Replacing the long-range repulsion in 1,2-dihydro-1,2-azaborine by a short-range lower bound

The molecule is C₄H₆BN, with the SMILES B1C=CC=CN1. Its six heavy atoms, numbered in that order, have one π orbital each, and the six bonds are 1–2–3–4–5–6 and 1–6. The Hamiltonian is H = −t Σ hᵢⱼ + Σ εᵢnᵢ + U Σ nᵢ↑nᵢ↓ + Σ Vᵢⱼ(nᵢ − zᵢ)(nⱼ − zⱼ), where hᵢⱼ = Σσ (c†ᵢσ cⱼσ + h.c.) hops along a bond. Here t = 2.4 eV and U = 11.13 eV. The site energy εᵢ is 9 eV on boron 1, −10 eV on nitrogen 6, and 0 elsewhere. The core charge zᵢ is 0 on atom 1, 2 on atom 6, and 1 elsewhere. The geometry is idealized as flat, with bonds of 1.4 Å and regular rings. The last sum has each pair of atoms once. At r Å apart, Vᵢⱼ is the Mataga–Nishimoto form U/(1 + Ur/14.4) rounded to 0.01 eV, which at the shortest distances gives 5.35 eV at 1.40 Å, 3.87 eV at 2.425 Å and 3.52 eV at 2.80 Å.

E₀ is the lowest energy of this finite Pariser–Parr–Pople model with six π electrons. How much of the repulsion can a short-range model keep, while staying below it as an operator?

Bounds are rounded outwards (lower ones down, upper ones up), and the uniform repulsion W is rounded down. Errors come from the printed numbers.

Up to one-body terms the repulsion is ½Σᵢⱼ Vᵢⱼnᵢnⱼ, with Vᵢᵢ = U. Its rows are:
atom 1: 11.13, 5.35, 3.87, 3.52, 3.87, 5.35
atom 2: 5.35, 11.13, 5.35, 3.87, 3.52, 3.87
atom 3: 3.87, 5.35, 11.13, 5.35, 3.87, 3.52
atom 4: 3.52, 3.87, 5.35, 11.13, 5.35, 3.87
atom 5: 3.87, 3.52, 3.87, 5.35, 11.13, 5.35
atom 6: 5.35, 3.87, 3.52, 3.87, 5.35, 11.13

Put xᵢ = nᵢ − ρᵢ, with ρ = (0.54, 0.97, 0.96, 1.02, 1.01, 1.5) rounded from the density of H's numerical ground state, so that Σxᵢ = 0; all eigenvalues below are on such neutral vectors. If V − W is positive semidefinite on them, dropping ½x·(V − W)x can only lower the energy. This is Onsager's argument, and it leaves the repulsion W and a one-body potential. The simpler model's ground state, tried in the full H, also gives an upper bound. A uniform on-site W can be as large as V's least eigenvalue, 4.650 eV, whose charge pattern is (0.41, −0.41, 0.41, −0.41, 0.41, −0.41). With W = 4.65 eV, the dropped term's mean in H's numerical ground state is spread over V's eigenvectors as follows.

eigenvalue v | ⟨x²⟩ along it | ½(v − 4.65)⟨x²⟩
4.650 | 0.6325 | 0.000
5.430 (2 modes together) | 0.9156 | 0.357
9.090 (2 modes together) | 0.4096 | 0.909

A small semidefinite program then chooses a W that is positive semidefinite on neutral vectors and makes that mean nearly least, and V − W ⪰ 0 is checked exactly after rounding. An on-site W tuned in the same way gave about the same mean as the uniform one, and is left out. The table has each entry where W isn't 0.

atom or pair | V | W up to one bond
1 | 11.13 | 7.25
2 | 11.13 | 7.25
3 | 11.13 | 7.25
4 | 11.13 | 7.25
5 | 11.13 | 7.25
6 | 11.13 | 7.25
1–2 | 5.35 | 1.83
1–6 | 5.35 | 1.84
2–3 | 5.35 | 1.82
3–4 | 5.35 | 1.82
4–5 | 5.35 | 1.83
5–6 | 5.35 | 1.84

Each interacting model's energy is certified by Cholesky factorization in every spin sector, in about 0.09 s. The best determinant found, which breaks spin symmetry with |n↑ − n↓| up to 0.22, gives −18.777 eV, which is 1.249 eV above the last row's upper bound. Errors are measured from that bound, as shares of this correlation energy.

W | largest eigenvalue of V − W | dropped term's mean in H's state | Σ⟨nᵢ↑nᵢ↓⟩ in the simpler model | E₀ ≥ | E₀ ≤ | lower bound's error
none (Hartree) | 9.09 | 5.818 | 1.54 | −27.317 | −18.271 | 584%
uniform on-site | 4.44 | 1.266 | 1.28 | −21.411 | −19.891 | 111%
up to one bond | 1.06 | 0.342 | 1.24 | −20.384 | −20.008 | 29%
all of V | 0.00 | 0.000 | 1.22 | −20.027 | −20.026 | –

Cutting V off in the fluctuations x, while keeping the one-body potential, isn't safe. Taking U alone or U and the bonds' Vᵢⱼ as W leaves least eigenvalues of −6.48 and −7.39 eV in V − W, and gives energies of about −15.862 and −20.208 eV, the first of which is above E₀.